Is there a gap in a qubit chain with the move 0001 ↔ 1000?

Each site of an infinite chain has the states |0⟩, |1⟩, and H = Σhᵢ, where hᵢ acts on 4 consecutive sites as P₁ + (1/2)P₂, with orthogonal projectors on
P₁: 2|0001⟩ − |1000⟩
P₂: |1001⟩
Bound Δ, the infimum of the positive spectrum over all finite defects and domain walls between zero-energy states.

All bounds are rounded outwards (lower ones down, upper ones up). The percentage width comes from the printed bounds, as does the percentage after “at least”, which is rounded down.

The moves conserve the count N(1). Up to period 3, the repeating patterns on which no term acts are 0, 1, 01 and 011.

Upper bounds. H maps a finite defect in such patterns only to other shapes and positions of it, and any positive level among these is at least Δ (z is the Bloch phase per step, tried at ±1). A search of hundreds of defects for low levels gave this example:
- …000 1 000… only hops, in steps of 3. On it 5H = 5 − 2z − 2z⁻¹. At z = 1 this is 1/5.

On 5 sites, h₁+h₂ splits the strings on which it acts into connected classes:
00001 01000 (and 1 more with this spectrum): [[4,−2], [−2,1]]/5, eigenvalues 0, 1
00011 10001 11000: [[4,−2,0], [−2,5,−2], [0,−2,1]]/5, eigenvalues 0, 3/5, 7/5
01001 (and 3 more with this spectrum): 1/2

On 7 sites, h₁+h₂+h₃+h₄ has these classes:
0000001 0001000 1000000 (and 5 more with this spectrum): [[4,−2,0], [−2,5,−2], [0,−2,1]]/5, eigenvalues 0, 3/5, 7/5
0000010 0010000 (and 1 more with this spectrum): [[4,−2], [−2,1]]/5, eigenvalues 0, 1
0000111 0100011 0110001 0111000 (and 3 more with this spectrum): [[4,−2,0,0], [−2,5,−2,0], [0,−2,5,−2], [0,0,−2,1]]/5, characteristic polynomial x(x − 1)(25x² − 50x + 17), eigenvalues 0, (5 − 2√2)/5, 1, (5 + 2√2)/5
0001001 1000001 1001000: [[13,−4,0], [−4,10,−4], [0,−4,7]]/10, characteristic polynomial (x − 1)(100x² − 200x + 59), eigenvalues (10 − √41)/10, 1, (10 + √41)/10
0001111 1000111 1100011 1110001 1111000: [[4,−2,0,0,0], [−2,5,−2,0,0], [0,−2,5,−2,0], [0,0,−2,5,−2], [0,0,0,−2,1]]/5, characteristic polynomial x(25x² − 40x + 11)(25x² − 60x + 31), eigenvalues 0, (4 − √5)/5, (6 − √5)/5, (4 + √5)/5, (6 + √5)/5
0010010 (and 27 more with this spectrum): 1/2
1001001: 1

A short certificate, checked exactly, is M = 0.08{h₁,h₂} + 0.2{h₂,h₃} + 0.35{h₃,h₄} + 0.2{h₄,h₅} + 0.17{h₅,h₆} + 0.15{h₁,h₃} + 0.35{h₂,h₄} + 0.32{h₃,h₅} + 0.18{h₄,h₆} + 0.32{h₁,h₄} + 0.37{h₂,h₅} + 0.31{h₃,h₆} + 0.8{h₁,h₅} + 0.2{h₂,h₆} + {h₁,h₆} + ΣᵢΣ_P aᵢ(P) g(P) Pᵢ ≥ 0, where h = Σg(P) P:
projector | g | a₁, a₂, a₃, a₄, a₅, a₆ | g − Σa
P₁ | 1 | 0.08, 0.14, 0.19, 0.21, 0.16, 0.11 | 0.11
P₂ | 1/2 | 0.05, 0.1, 0.1, 0.05, 0.05, 0.04 | 0.11
The anticommutators have total weight 1 at each distance up to 5, as in H², and farther terms commute and have products ≥ 0. So the translates of M add up to at most H² − 0.11H, and Δ ≥ 0.11.

Lower bounds. Let εₘ be the least nonzero level of m consecutive terms with open ends. Terms more than 3 apart commute, so their products are ≥ 0, and ‖h‖ ≤ 1. Squaring the block and adding its translates, as Knabe did, then gives Δ ≥ (mεₘ − 3²)/(m − 3), which no length below makes positive. More flexibly, a semidefinite program makes Σᵢⱼhᵢhⱼ/(m − |i − j|) − γΣhᵢ/m + Y⊗1 − 1⊗Y ≥ 0 on the block, where Y acts on the excited states of m − 1 terms, within each class of strings that they connect. Over all translates Y cancels and only distant products are missing, so H² ≥ γH and Δ ≥ γ.
m | largest matrix | εₘ ≥ | in the class of | unknowns in Y | γ | seconds
4 | 5 | 0.3527 | 0001111 | 30 | 0.199999 | 0.1
5 | 6 | 0.3071 | 00011111 | – | not run | 0.02
6 | 10 | 0.2792 | 000111111 | – | not run | 0.04
7 | 15 | 0.2608 | 0001111111 | – | not run | 0.08
8 | 21 | 0.2482 | 00011111111 | – | not run | 0.2
9 | 28 | 0.2391 | 000111111111 | – | not run | 0.3

What mattered at m = 4. Each version of that inequality is limited by a worst block state (uncertified), whose products at distance 0, 1, … add up to about the best γ, in units of its energy. With Y = 0 it has 50, ≈0, ≈0, 50% of its energy on successive terms, whereas Y forces equal shares.
version | % of its energy in the leading parts of h | products by distance | γ
Y = 0 | P₁: 100 | 1.000, ≈0, ≈0, −1.600 | none
full | P₁: 100 | 1.000, −0.326, −0.210, −0.264 | 0.199999

So 0.199999 ≤ Δ ≤ 1/5, a width of under 0.001% of the upper bound. The level ε₉ exceeds Δ by at least 19%.